An electron in a nanocrystal of tetrahedral symmetry with 10 facets

In nm, the crystal is cut out by x ≤ 4 and x + y + z ≤ 6, with their images under permutations of x, y and z and changes of two signs. Bound the lowest eigenvalue λ of the continuum −∇² with hard walls, and the confinement energy 38.1λ/m meV for an effective mass of m = 0.2 electron masses.

Bounds are rounded outwards (lower ones down, upper ones up). Gaps, percentages and energies in meV come from the printed bounds.

facet | copies | corners | area | distance from (0, 0, 0) | copies×area/distance
x = 4 | 6 | (4, 2, −4), (4, 4, −4), (4, 4, −2), (4, −2, 4), (4, −4, 4), (4, −4, 2) | 28 | 4 | 42
x + y + z = 6 | 4 | (4, 4, −2), (−2, 4, 4), (4, −2, 4) | 18√3 | 2√3 | 36

The volume is 224 + 144 = 368, and a ball of that volume has a lower level (Faber–Krahn), so λ ≥ 0.4994. A trial state that is constant on scaled copies of the surface gives λ ≤ π²Σ(area/distance)/(3×volume) ≈ π²×78.000/(3×368.00), at most 0.6974.

The section at height z or −z has the area S = 56 − 2z² for 0 ≤ z ≤ 2 and 60 − 4z − z² for 2 ≤ z ≤ 4. By Faber–Krahn in the plane it costs at least V = (2.4048255…)²π/S, so the lowest level of −f″ + Vf is a lower bound. With each slab's least V, integrate −f″ + Vf = 0.501f downwards from f(4) = 0:

down to z | largest S | V ≥ | −f′/f
3.75 | 30.94 | 0.587 | 4.01
3.5 | 33.75 | 0.538 | 2.01
3.25 | 36.44 | 0.498 | 1.34
3 | 39.00 | 0.465 | 0.995
2.75 | 41.44 | 0.438 | 0.784
2.5 | 43.75 | 0.415 | 0.637
2.25 | 45.94 | 0.395 | 0.526
2 | 48.00 | 0.378 | 0.438
1.75 | 49.88 | 0.364 | 0.364
1.5 | 51.50 | 0.352 | 0.299
1.25 | 52.88 | 0.343 | 0.241
1 | 54.00 | 0.336 | 0.188
0.75 | 54.88 | 0.331 | 0.139
0.5 | 55.50 | 0.327 | 0.092
0.25 | 55.88 | 0.325 | 0.047
0 | 56.00 | 0.324 | 0.0026

With no node and f still growing at the middle, λ ≥ 0.501. Among states even under x ↔ y and x ↔ −y, Liu's Crouzeix–Raviart bound (11584 faces) puts the first two levels above 0.532 and 0.963. Given the second, Lehmann–Goerisch turns each Ritz upper bound into a lower one, here with polynomials on 60 tetrahedra:

degree | functions | lower | upper | gap/upper | time
2 | 74 | 0.551 | 0.592 | 6.9% | 20 ms
3 | 255 | 0.5739 | 0.5756 | 0.30% | 40 ms
4 | 612 | 0.57482 | 0.57505 | 0.040% | 80 ms
6 | 2094 | 0.574956 | 0.574985 | 0.0050% | 0.5 s

With 0.574956 ≤ λ ≤ 0.574985, the energy is 109.529 to 109.535 meV, of which Faber–Krahn proves 87% and the slices 87%. The lowest level that is odd under x ↔ y lies in [1.1134, 1.1148], by the same method, so it is 102.56 to 102.85 meV higher.